A screened interlayer exciton

For layers 1 apart with screening length r₀ = 10, the attraction is modelled as v = ∫₀^∞ e^(−t) dt/√(r² + 1 + 100t²). In excitonic units the relative motion in the continuum plane has H = −½∇² + V, with V = −v. Enclose E, the second level with angular momentum m = 0.

Bounds are rounded outwards (lower ones down, upper ones up), and coefficients so as to lower each tangent and raise the parabola. Gaps and percentages come from the printed numbers.

Near 0, v ≈ 0.2510, and far out v ≈ 1/r − 100.5/r³. Since V ≥ −1/r, the Coulomb level with one node, n = 3/2, gives E ≥ −1²/(2·1.5²) = −2/9. V is convex in 1/r, so it lies above its tangent at r = 6, −0.0415 − 0.3825/r. Hence E ≥ −0.0415 − 0.3825²/(2·1.5²) ≥ −0.0741. V is concave in r², so it lies below the parabola −0.0812 + 0.0001155r² that touches at r = 14. Its frequency is ω = √0.000231, so E ≤ −0.0812 + 3ω ≤ −0.0356.

Some values, each from the unrounded v:
r | r·v | V | tangent | parabola
0.4 | 0.0977 | −0.244 | −0.998 | −0.0812
1 | 0.220 | −0.220 | −0.424 | −0.0811
3 | 0.457 | −0.152 | −0.169 | −0.0802
6 | 0.631 | −0.105 | −0.105 | −0.0770
9 | 0.728 | −0.0809 | −0.0840 | −0.0718
10 | 0.752 | −0.0752 | −0.0798 | −0.0697
20 | 0.880 | −0.0440 | −0.0606 | −0.0350
30 | 0.930 | −0.0310 | −0.0543 | 0.0228
60 | 0.977 | −0.0163 | −0.0479 | 0.335

Temple's E ≥ ⟨H⟩ − variance/(ρ − ⟨H⟩) needs a floor ρ under all but two levels of m = 0. The tangent at r = 11, with n = 5/2, gives −0.01922 − 0.5612²/(2·2.5²) ≥ −0.04442. Counting nodes in a staircase below V gives ρ = −0.0309.

Lehmann's and Ritz's bounds from (1 + αr)exp(−αr), with a geometric sequence of α chosen afresh in each row. The moments (uncertified) are Ritz's, and the variance is that of the mixture with the highest Temple bound. Gaps are relative to the binding at the best upper bound.
functions | first α | ratio | ⟨r⟩ | ⟨v⟩ | variance | lower | upper | gap/binding | seconds, given the α
2 | 0.24 | 1.2 | 12.6 | 0.0739 | 2.2e-5 | −0.0535 | −0.0524 | 0.021 | 0.1
3 | 0.28 | 1.2 | 11.8 | 0.0771 | 9.4e-7 | −0.052704 | −0.052664 | 7.6e-4 | 0.03
4 | 0.2 | 1.3 | 11.8 | 0.0773 | 7.2e-7 | −0.052695 | −0.052666 | 5.5e-4 | 0.04
6 | 0.3 | 1.2 | 11.8 | 0.0773 | 2.0e-7 | −0.0526708 | −0.0526669 | 7.4e-5 | 0.06
9 | 0.3 | 1.2 | 11.8 | 0.0773 | 2.6e-9 | −0.052667280 | −0.052667257 | 4.4e-7 | 0.07

So −0.052667280 ≤ E ≤ −0.052667257. Half of the variance comes from r < 0.82 with two functions, and from r < 23 with 9. Relative to the binding energy, the earlier lower bounds fall short of the best upper one by 322% (Coulomb) and 41% (tangent).

Some low levels:
m, level | tangent | parabola | lower | upper
0, 1 | −0.1494 | −0.101 | −0.121015 | −0.121014
1, 1 | −0.0741 | −0.0564 | −0.067382 | −0.067381
0, 2 | −0.0741 | −0.0356 | −0.052668 | −0.052667
2, 1 | −0.04442 | −0.0356 | −0.041980 | −0.041979
1, 2 | −0.04442 | −0.024 | −0.036572 | −0.036571
0, 3 | −0.04442 | −0.01709 | −0.030360 | −0.030359
So 2p lies at least 0.0147 below 2s, with which 1/r makes it degenerate. The first two s levels' upper bounds give binding energies in the ratio 2.3, against 9 for 1/r.